Two-electron density-matrix bounds for benzonitrile (C₇H₅N), (8e, 8o)

The model geometry is planar C2v, with these bond lengths in Å: C1–N 1.15; C1–C2 1.41; C2–C3, C2–C7 1.40; C3–C4, C6–C7 1.38; C4–C5, C5–C6 1.39; C3–H1, C7–H5 1.08; C4–H2, C6–H4 1.08; C5–H3 1.08. Angles: N–C1–C2 180°, C7–C2–C3 120°, C4–C3–C2 120°, H1–C3–C2 120°, H2–C4–C3 120°. H is the Coulomb Hamiltonian of 8 electrons in the 8 natural orbitals of a ¹A₁ CASSCF/6-31G solution, with 23 inner orbitals (15 a₁, 8 b₂) kept full. This finite model is defined by its integrals in double precision, and its lower bounds say nothing about the continuum.

Orbitals (C2v labels; main atomic weights):
1 (b₁): π(C–C); C3/C7 2p 31%, C4/C6 2p 27%, C2 2p 21%
2 (b₁): π(C1–N); C1 2p 40%, N 2p 39%
3 (a₂): π(C3–C4, C6–C7); C3/C7 2p 51%, C4/C6 2p 49%
4 (b₁): π(C–C); C2 2p 28%, C5 2p 28%, C3/C7 2p 16%
5 (b₁): π*(C–N, C–C); C5 2p 28%, C2 2p 23%, C3/C7 2p 21%
6 (a₂): π*(C3–C4, C6–C7); C4/C6 2p 51%, C3/C7 2p 49%
7 (b₁): π*(C1–N); C1 2p 39%, N 2p 31%
8 (b₁): π*(C–C); C3/C7 2p 30%, C4/C6 2p 26%, C2 2p 21%

The determinant Φ with occupations |22220000⟩ lies at −322.3099 hartree. E is H's lowest singlet eigenvalue, in millihartree (mEh) from there, and −E will be called the correlation energy. How closely does each positivity condition bound E, and what does it forbid?

Energy bounds are rounded outwards (lower ones down, upper ones up). The gaps and percentages that follow come from the printed numbers, and are rounded down where marked ≥.

⟨H⟩ is linear in the one- and two-electron density matrices (the moments), so its minimum under conditions that every state obeys is a lower bound, here certified in interval arithmetic. The minimizing moments are called the optimum. With annihilators a, occupations n = a†a and their total N, ⟨B†B⟩ ≥ 0 for any linear combination B of monomials aa (D), a†a† (Q) or a†a (G). For aaa (T1) or a†aa (T2), the three-electron terms cancel in ⟨B†B + BB†⟩ ≥ 0. The moments are spin-invariant, and obey the sum rules ⟨X(N − 8)⟩ = ⟨XS_z⟩ = 0 for X = 1 or a†a. So the 8 electrons form 10 singlet and 18 triplet pairs, as do the 8 holes. The 616 distinct moments fill blocks of these sizes.
operators | A₁ | A₂ | B₁ | B₂
D, Q, spin 0 | 24 | 0 | 0 | 12
D, Q, spin 1 | 16 | 0 | 0 | 12
G, spin 0 | 40 | 0 | 0 | 24
G, spin 1 | 40 | 0 | 0 | 24
T1, spin 1/2 | 0 | 74 | 94 | 0
T1, spin 3/2 | 0 | 30 | 26 | 0
T2, spin 1/2 | 0 | 224 | 288 | 0
T2, spin 3/2 | 0 | 104 | 120 | 0

H couples Φ by V = 91 mEh to a function with occupations |22111100⟩ that lies Δ = 642 above it, so those two alone reach about Δ/2 − √(V² + Δ²/4) = −13. Full CI (924 ¹A₁ functions) gives a state Ψ with the leading weights |22220000⟩ 0.849, |22111100⟩ 0.028, |22020200⟩ 0.021, |22202000⟩ 0.020, |21211010⟩ 0.010, |12211001⟩ 0.010 and occupations 1.959, 1.938, 1.897, 1.887, 0.118, 0.103, 0.060, 0.037. Ψ proves E ≤ −107.809 and is numerically exact, so a lower bound's gap to that is its own slack. Among cheaper upper bounds, CISD (87 functions) gives −97.1, CISDT (299 functions) gives −98.5 and CISDTQ (625 functions) gives −107.42.

In the ladder, Pauli caps each spin orbital at one electron. An eigenvalue is the least value of a condition's mean square over B with coefficients of norm 1, and the last column has those below −10⁻⁵ of the next two conditions, at each optimum.
conditions | E ≥ | gap | gap over −E | seconds | eigenvalues
D | −2819 | 2711.191 | 2515% | 0.5 | Q −3.0, G −12
D+Pauli | −1963 | 1855.191 | 1721% | 0.4 | Q −1.0, G −5.6
DQ | −690 | 582.191 | 540% | 0.5 | G −3.0, T1 −0.50
DG | −127.31 | 19.501 | 18% | 0.8 | Q −0.046, T1 −0.050
DQG | −123.68 | 15.871 | 15% | 0.8 | T1 −0.017, T2 −0.023
DQG+T1 | −112.08 | 4.271 | 4.0% | 1.7 | T2 −0.0032
DQG+T2 | −108.488 | 0.679 | 0.63% | 9.3 | –
DQG+T1+T2 | −108.487 | 0.678 | 0.63% | 10 | –

D alone lets orbital 2 [π(C1–N)] hold 3.96 electrons, and Pauli closes 32% of the D gap.

The D+Pauli optimum violates Q, for example on orbital 2 [π(C1–N)]. For B = a†₂↑a†₂↓, B†B = (1−n₂↑)(1−n₂↓) = 1 − n₂↑ − n₂↓ + n₂↑n₂↓ has the mean 0.019 in Ψ, but −0.759 in that optimum. In all, Q closes 69% of the D+Pauli gap. Imposing this inequality alone gives E ≥ −1952, or 0.9% of the gain from Q.

The DQ optimum violates G, for example on orbitals 2 [π(C1–N)], 3 [π(C3–C4, C6–C7)] and 6 [π*(C3–C4, C6–C7)]. Take B₁ = a†₂↑a₆↓ and B₂ = a†₂↑a₃↓.
rounded mean of | Ψ | DQ
B₁†B₁ = (1−n₂↑)n₆↓ = n₆↓ − n₂↑n₆↓ | 0.002 | 0.050
B₂†B₂ = (1−n₂↑)n₃↓ = n₃↓ − n₂↑n₃↓ | 0.028 | −0.025
B₁†B₂ = (1 − n₂↑)a†₆↓a₃↓ | 0.000 | −0.484
The last column's −0.025 for B₂ is already impossible, and the cross term makes it worse. For B = B₁ + B₂, ⟨B†B⟩ = 0.050 − 0.025 − 2×0.484 = −0.943, against 0.030 in Ψ. In all, G closes 97% of the DQ gap. Imposing this 2×2 block alone gains next to nothing. All of G on these 3 orbitals gives E ≥ −666, or 4.2% of the gain from G.

The DG optimum violates Q, for example on orbitals 3 [π(C3–C4, C6–C7)], 4 [π(C–C)] and 5 [π*(C–N, C–C)]. Take B₁ = a†₅↑a†₅↓, B₂ = a†₃↑a†₃↓ and B₃ = a†₄↑a†₄↓.
rounded mean of | Ψ | DG
B₁†B₁ = (1−n₅↑)(1−n₅↓) = 1 − n₅↑ − n₅↓ + n₅↑n₅↓ | 0.910 | 0.915
B₂†B₂ = (1−n₃↑)(1−n₃↓) = 1 − n₃↑ − n₃↓ + n₃↑n₃↓ | 0.027 | 0.030
B₃†B₃ = (1−n₄↑)(1−n₄↓) = 1 − n₄↑ − n₄↓ + n₄↑n₄↓ | 0.027 | 0.024
B₁†B₂ = a₅↓a₅↑a†₃↑a†₃↓ = a†₃↑a†₃↓a₅↓a₅↑ | −0.031 | −0.080
B₁†B₃ = a₅↓a₅↑a†₄↑a†₄↓ = a†₄↑a†₄↓a₅↓a₅↑ | −0.141 | −0.151
B₂†B₃ = a₃↓a₃↑a†₄↑a†₄↓ = a†₄↑a†₄↓a₃↓a₃↑ | 0.010 | −0.009
For B = B₁ + 2B₂ + 4B₃, the last column gives ⟨B†B⟩ = 0.915 + 4×0.030 + 16×0.024 − 4×0.080 − 8×0.151 − 16×0.009 = −0.253, against 0.358 in Ψ. In all, Q closes 19% of the DG gap. Imposing this 3×3 block alone gives E ≥ −127.25, or 1.7% of the gain from Q. All of Q on these 3 orbitals gives E ≥ −127.24, or 1.9% of that gain.

The DQG optimum violates T1, for example on orbitals 1 [π(C–C)], 3 [π(C3–C4, C6–C7)], 4 [π(C–C)], 5 [π*(C–N, C–C)], 6 [π*(C3–C4, C6–C7)] and 7 [π*(C1–N)]. Take B₁ = a₄↑a₃↑a₁↑, B₂ = a₆↑a₅↑a₁↑ and B₃ = a₇↑a₆↑a₁↑ (braces are anticommutators).
rounded mean of | Ψ | DQG
{B₁†, B₁} = n₁↑n₃↑n₄↑ + (1−n₁↑)(1−n₃↑)(1−n₄↑) = 1 − n₁↑ − n₃↑ − n₄↑ + n₁↑n₃↑ + n₁↑n₄↑ + n₃↑n₄↑ | 0.8824 | 0.8911
{B₂†, B₂} = n₁↑n₅↑n₆↑ + (1−n₁↑)(1−n₅↑)(1−n₆↑) | 0.0141 | 0.0072
{B₃†, B₃} = n₁↑n₆↑n₇↑ + (1−n₁↑)(1−n₆↑)(1−n₇↑) | 0.0123 | 0.0066
{B₁†, B₂} = [n₁↑ + (1−n₁↑)]a†₃↑a†₄↑a₆↑a₅↑ = a†₃↑a†₄↑a₆↑a₅↑ | 0.0704 | 0.0835
{B₁†, B₃} = [n₁↑ + (1−n₁↑)]a†₃↑a†₄↑a₇↑a₆↑ = a†₃↑a†₄↑a₇↑a₆↑ | 0.0221 | 0.0247
{B₂†, B₃} = −[n₁↑n₆↑ − (1−n₁↑)(1−n₆↑)]a†₅↑a₇↑ = (1 − n₁↑ − n₆↑)a†₅↑a₇↑ | 0.0009 | −0.0047
For B = B₁ − 6B₂ − 4B₃, the last column gives ⟨B†B + BB†⟩ = 0.8911 + 36×0.0072 + 16×0.0066 − 12×0.0835 − 8×0.0247 − 48×0.0047 = −0.1693, against 0.6084 in Ψ. In all, T1 closes 73% of the DQG gap. Imposing this 3×3 block alone gives E ≥ −123.60, or 0.7% of the gain from T1. All of T1 on these 6 orbitals gives E ≥ −122.71, or 8.4% of that gain.

The DQG optimum violates T2, for example on orbitals 1, 4 [π(C–C)] and 6 [π*(C3–C4, C6–C7)]. Take B₁ = a†₁↓a₆↑a₄↑ and B₂ = a†₄↓a₆↑a₁↑.
rounded mean of | Ψ | DQG
{B₁†, B₁} = (1−n₁↓)n₄↑n₆↑ + n₁↓(1−n₄↑)(1−n₆↑) = n₁↓ − n₁↓n₄↑ − n₁↓n₆↑ + n₄↑n₆↑ | 0.036 | 0.040
{B₂†, B₂} = n₁↑(1−n₄↓)n₆↑ + (1−n₁↑)n₄↓(1−n₆↑) | 0.010 | 0.000
{B₁†, B₂} = −[n₆↑ + (1−n₆↑)]a†₄↑a†₄↓a₁↓a₁↑ = −a†₄↑a†₄↓a₁↓a₁↑ | −0.008 | −0.015
In the last column B₂ has a mean square of about zero, which by Cauchy–Schwarz leaves no room for such a cross term. For B = B₁ + 2B₂, ⟨B†B + BB†⟩ = 0.040 + 4×0.000 − 4×0.015 = −0.020, against 0.044 in Ψ. In all, T2 closes 96% of the DQG gap. Imposing this 2×2 block alone gives E ≥ −123.63, or 0.3% of the gain from T2. All of T2 on these 3 orbitals gives E ≥ −123.56, or 0.8% of that gain.

T2 closes 84% of the DQG+T1 gap. Its eigenvalue −0.0032 at that optimum belongs to B = 0.25 n₇↑a₂↑ + 0.25 n₇↓a₂↑ − 0.23 a†₅↓a₇↓a₄↑ − 0.21 n₂↓a₂↑ + 0.20 a†₅↑a₇↑a₂↑ + …

The optima's moments, here and above, are uncertified. In this selection, n with no arrow counts both spins, and S is an orbital's spin.
rounded mean of | Ψ | DQG+T1+T2 | DQG+T1 | DQG | DQ
n₁ | 1.959 | 1.959 | 1.958 | 1.949 | 1.000
n₂ | 1.938 | 1.937 | 1.936 | 1.934 | 1.000
n₃ | 1.897 | 1.895 | 1.886 | 1.886 | 1.000
n₄ | 1.887 | 1.885 | 1.877 | 1.874 | 1.000
n₅ | 0.118 | 0.121 | 0.130 | 0.131 | 1.000
n₆ | 0.103 | 0.106 | 0.114 | 0.113 | 1.000
n₇ | 0.060 | 0.061 | 0.061 | 0.065 | 1.000
n₈ | 0.037 | 0.038 | 0.038 | 0.048 | 1.000
a†₆↑a†₆↓a₃↓a₃↑ | −0.148 | −0.149 | −0.152 | −0.144 | 0.311
a†₅↑a†₅↓a₄↓a₄↑ | −0.141 | −0.142 | −0.146 | −0.143 | −0.345
a†₇↑a†₇↓a₂↓a₂↑ | −0.097 | −0.096 | −0.096 | −0.101 | 0.201
S₄·S₆ | −0.022 | −0.022 | −0.024 | −0.028 | 0.182
S₃·S₅ | −0.021 | −0.022 | −0.023 | −0.027 | −0.020

So −108.487 ≤ E ≤ −107.809. CISD provably holds at least 97.1/123.68 ≥ 78.5% of the correlation energy by DQG, and 97.1/108.487 ≥ 89.5% by DQG+T1+T2.